Barta's bound for the Heisenberg model on a 17-site fragment of the body-centred cubic lattice

For 17 spins 1/2, H = Σ Sᵢ·Sⱼ over 24 bonds: 1–2, 1–3, 1–5, 1–6, 2–8, 2–9, 3–8, 3–9, 4–10, 4–11, 5–9, 5–11, 6–9, 6–12, 7–12, 7–13, 8–14, 8–15, 9–14, 9–15, 10–16, 11–16, 12–17, 13–17. Bound the lowest energy E with total Sᶻ = 3/2, and the step from E to the lowest energy with Sᶻ = 5/2.

Bounds are rounded outwards (lower ones down, upper ones up) unless marked “about”. Errors and the step's range come from the printed bounds.

Rotating the sublattice {1,8…13} by π about z (Marshall) makes every exchange element −1/2, so E ≥ min Hψ/ψ for any ψ > 0 on the 19,448 configurations with 7 spins down. By Lieb–Mattis the ground state has spin (10 − 7)/2 = 3/2, so E is its energy. If a counts antiparallel bonds, ψ = 1 has Hψ/ψ = 6 − a. As a is at most 24 and averages 24×2×7×10/(17×16) = 210/17, −18 ≤ E ≤ −6.352.

Take ψ = tᵃ with t = 1.27. Exchanging an antiparallel bond's spins adds −½t^(the change in a) to the diagonal energy. The worst configuration at 12 of the 22 values of a:
a | configurations | down spins of the worst | Hψ/ψ
24 | 1 | {1,8…13} | −6 − ½(4t⁻² + 4t⁻³ + 4t⁻⁴ + 6t⁻⁵ + 2t⁻⁶ + 4t⁻⁷) ≥ −10.507
22 | 5 | {1,4,7,8,9,16,17} | −5 − ½(4t⁻¹ + 4t⁻² + 2t⁻³ + 2t⁻⁴ + 6t⁻⁵ + 2t⁻⁶ + 2t⁻⁷) ≥ −10.022
20 | 30 | {1,6,8,9,10,11,13} | −4 − ½(t⁴ + 2 + 2t⁻² + 5t⁻³ + 5t⁻⁴ + 5t⁻⁵) ≥ −9.859
18 | 193 | {1,8,10…14} | −3 − ½(t⁶ + 1 + 2t⁻¹ + 6t⁻² + 8t⁻³) ≥ −10.199
17 | 420 | {1,2,8,10,11,12,13} | −2.5 − ½(t⁷ + 2 + 4t⁻¹ + 6t⁻² + 4t⁻³) ≥ −10.576
16 | 807 | {1,2,4,8,12,13,16} | −2 − ½(t⁷ + t + 2 + 5t⁻¹ + 5t⁻² + 2t⁻³) ≥ −10.307
14 | 2445 | {1,2,4,6,8,13,16} | −1 − ½(t⁵ + 2t³ + t² + t + 4 + 3t⁻¹ + 2t⁻²) ≥ −9.943
12 | 3835 | {5,6,9,10,13,14,15} | −½(2t⁵ + 4t² + 2t + 4) ≥ −9.800
10 | 1873 | {1,2,3,4,7,8,10} | 1 − ½(2t⁵ + 3t³ + 3t² + t + 1) ≥ −8.931
8 | 461 | {1,4,5,6,7,11,12} | 2 − ½(2t⁵ + 4t³ + 2t²) ≥ −7.014
6 | 85 | {2,3,4,8,9,14,15} | 3 − ½(2t⁵ + 2t³ + t + 1) ≥ −3.488
4 | 11 | {4,5,7,10,11,13,16} | 4 − ½(t⁵ + 2t³ + t²) ≥ −0.507
The other values of a give at least −10.265, so E ≥ −10.576. Raising t worsens the row a = 17, and lowering it a = 24. Numerically, those values of a hold 9.4% and 12% of the true state's weight.

For comparison, H is the sum of the stars of 2, 3, 4 and 6 bonds around {1,8…13}, with the minima −(2 + 2)/4, −(3 + 2)/4, −(4 + 2)/4 and −(6 + 2)/4, so E ≥ −2×1 − 2×1.25 − 2×1.5 − 2 = −9.5.

The eigenvector certifies −9.16893 ≤ E ≤ −9.16892. Barta's and Rayleigh's bounds, each optimized, with parameters counted after symmetry and errors relative to that upper end:
  tᵃ (1 parameter): −10.550 (15%) and −8.285 (9.6%)
  a factor per bond and site (18 parameters, 0.2 s): −9.531 (3.9%) and −8.606 (6.1%)
  + pairs at distance 2 (32 parameters, 0.7 s): −9.416 (2.7%) and −9.096 (0.80%)
  + all pairs (48 parameters, 1 s): −9.350 (2.0%) and −9.147 (0.24%)
Rayleigh's best t is about 1.446, and at its unrounded value Barta's bound is about −14.3.

With 6 spins down, such functions give [−8.347, −8.016]. So by them alone the step lies between −8.347 + 9.147 = 0.8 and −8.016 + 9.35 = 1.334. That sector's eigenvector certifies [−8.06203, −8.06202], and the two eigenvectors narrow the difference to [1.10689, 1.10691].